A quantum dot of ten unit cubes in two layers

Layer 1:
· A B ·
C D · ·
E F G H

Layer 2:
· · · ·
I J · ·
· · · ·

Layers are stacked along z, with x to the right and y up the page. Bound the lowest eigenvalue λ of the continuum −∇² in the union of A to J, with ψ = 0 on its surface. Is the seven-point finite-difference eigenvalue a bound here?

Bounds are rounded outwards (lower ones down, upper ones up). Gaps come from the printed bounds.

Enlarging the dot lowers λ, so the enclosing 4×3×2 box gives λ ≥ π²(1/16 + 1/9 + 1/4) ≥ 4.180. The ball of the same volume 10, with a radius just under 1.3366, lies lower too (Faber–Krahn), so λ ≥ π²/1.3366² ≥ 5.524. Along a wall-to-wall chord of length ℓ, the kinetic energy is at least π²/ℓ² per unit probability. Summed over the axis-parallel chords through a point, 1/ℓ² is 1/9 + 1/4 + 1/4 = 11/18 in D; 1/4 + 1/4 + 1/4 = 3/4 in C; 1/16 + 1/9 + 1 = 169/144 in F; 1/16 + 1/4 + 1 = 21/16 in E; 1/9 + 1/4 + 1 = 49/36 in A; 1/4 + 1/4 + 1 = 3/2 in I and J; and no less in B, G and H. So λ ≥ 11π²/18 ≥ 6.031.

A plane section, which costs at least its own lowest level (certified separately), can replace two of the chords. Each cube then pays for its section and for the chord normal to it.

normal | sections and their lower bounds | a cheapest cube | λ ≥
x | ADFJ 8.10; CEI 9.58; B, G, H 19.73 | F: 8.10 + π²/16 | 8.71
y | CDIJ 4.93; EFGH 10.48; AB 12.33 | D: 4.93 + π²/9 | 6.02
z | ABCDEFGH 4.45; IJ 12.33 | C: 4.45 + π²/4 | 6.91

The inscribed 2×2×1 box CDEF gives λ ≤ 3π²/2 ≤ 14.81. A better trial state mixes the normalized ground states of three boxes, each extended by zero: u₁ on CDEF (2×2×1, level 14.81), u₂ on CDIJ (2×1×2, level 14.81) and u₃ on ADF (1×3×1, level 20.84). Where they overlap, (∫uᵢuⱼ, ∫∇uᵢ·∇uⱼ) is (0.360, 2.67) for u₁u₂; (0.486, 6.54) for u₁u₃; (0.258, 1.56) for u₂u₃. These are rounded to the safe side, and ψ = 9u₁ + 10u₂ + 2u₃ has ∫ψ² ≥ 277.616 and ∫|∇ψ|² ≤ 3542.41, so λ ≤ 12.77.

Hersch's method gives each shared face its own number p, and adds p∫ψ² over that face to the energy on one side and −p∫ψ² on the other, which changes nothing in total. Each cube then separates into intervals with these Robin coefficients at their ends (∞ at walls), and λ is at least the lowest cube's level. The table gives each interval's two coefficients and its ground state, with rounded constants and coordinates measured within the cube, and adds up the exact levels, each rounded down.

cube | x ends: ground state | y | z | level ≥
A | (∞, 3): sin(2.46x) | (−2.3, ∞): sinh(2.25(1−y)) | (∞, ∞): sin(πz) | 6.03 − 5.06 + 9.86 = 10.83
B | (−3, ∞): sinh(2.98(1−x)) | (∞, ∞): sin(πy) | (∞, ∞): sin(πz) | −8.91 + 9.86 + 9.86 = 10.81
C | (∞, −0.5): sin(1.17x) | (1.5, ∞): sin(2.17(1−y)) | (∞, 1.4): sin(2.15z) | 1.35 + 4.72 + 4.61 = 10.68
D | (0.5, ∞): sin(1.84(1−x)) | (1.2, 2.3): cos(1.60y − 0.64) | (∞, 1.6): sin(2.20z) | 3.37 + 2.57 + 4.83 = 10.77
E | (∞, 0): sin(πx/2) | (∞, −1.5): sinh(1.29y) | (∞, ∞): sin(πz) | 2.46 − 1.66 + 9.86 = 10.66
F | (0, 3): cos(1.19x) | (∞, −1.2): sinh(0.790y) | (∞, ∞): sin(πz) | 1.42 − 0.63 + 9.86 = 10.65
G | (−3, 3): exp(−3x) | (∞, ∞): sin(πy) | (∞, ∞): sin(πz) | −9.00 + 9.86 + 9.86 = 10.72
H | (−3, ∞): sinh(2.98(1−x)) | (∞, ∞): sin(πy) | (∞, ∞): sin(πz) | −8.91 + 9.86 + 9.86 = 10.81
I | (∞, −0.2): sin(1.43x) | (∞, ∞): sin(πy) | (−1.4, ∞): sinh(1.14(1−z)) | 2.05 + 9.86 − 1.31 = 10.60
J | (0.2, ∞): sin(1.69(1−x)) | (∞, ∞): sin(πy) | (−1.6, ∞): sinh(1.43(1−z)) | 2.85 + 9.86 − 2.04 = 10.67

Hence λ ≥ 10.60, set by I, which beats the planes' 8.71. Subdividing tightens this. Each row below uses the optimal p on its grid for the lower bound, and Rayleigh–Ritz with piecewise triquadratic functions for the upper one. Graded parts grow as 1:3:5 from both ends.

parts per side | numbers p | functions | lower | upper | gap/upper | time
1 | 11 | 23 | 10.72 | 11.98 | 11% | 8 ms
2 equal | 164 | 375 | 10.98 | 11.77 | 6.7% | 30 ms
4 equal | 1616 | 3983 | 11.29 | 11.68 | 3.3% | 0.3 s
4 graded | 1616 | 3983 | 11.40 | 11.66 | 2.2% | 0.3 s
6 graded | 5796 | 14663 | 11.50 | 11.64 | 1.2% | 1.9 s

On a box, the seven-point Laplacian always underestimates λ. On this region it gives, in floating point:

spacing | inner points | eigenvalue | verdict
1/2 | 23 | 11.25 | too low
1/3 | 128 | 11.67 | too high
1/4 | 375 | 11.75 | too high
1/6 | 1535 | 11.75 | too high
1/8 | 3983 | 11.73 | too high

It errs on both sides, so it is no bound of either kind.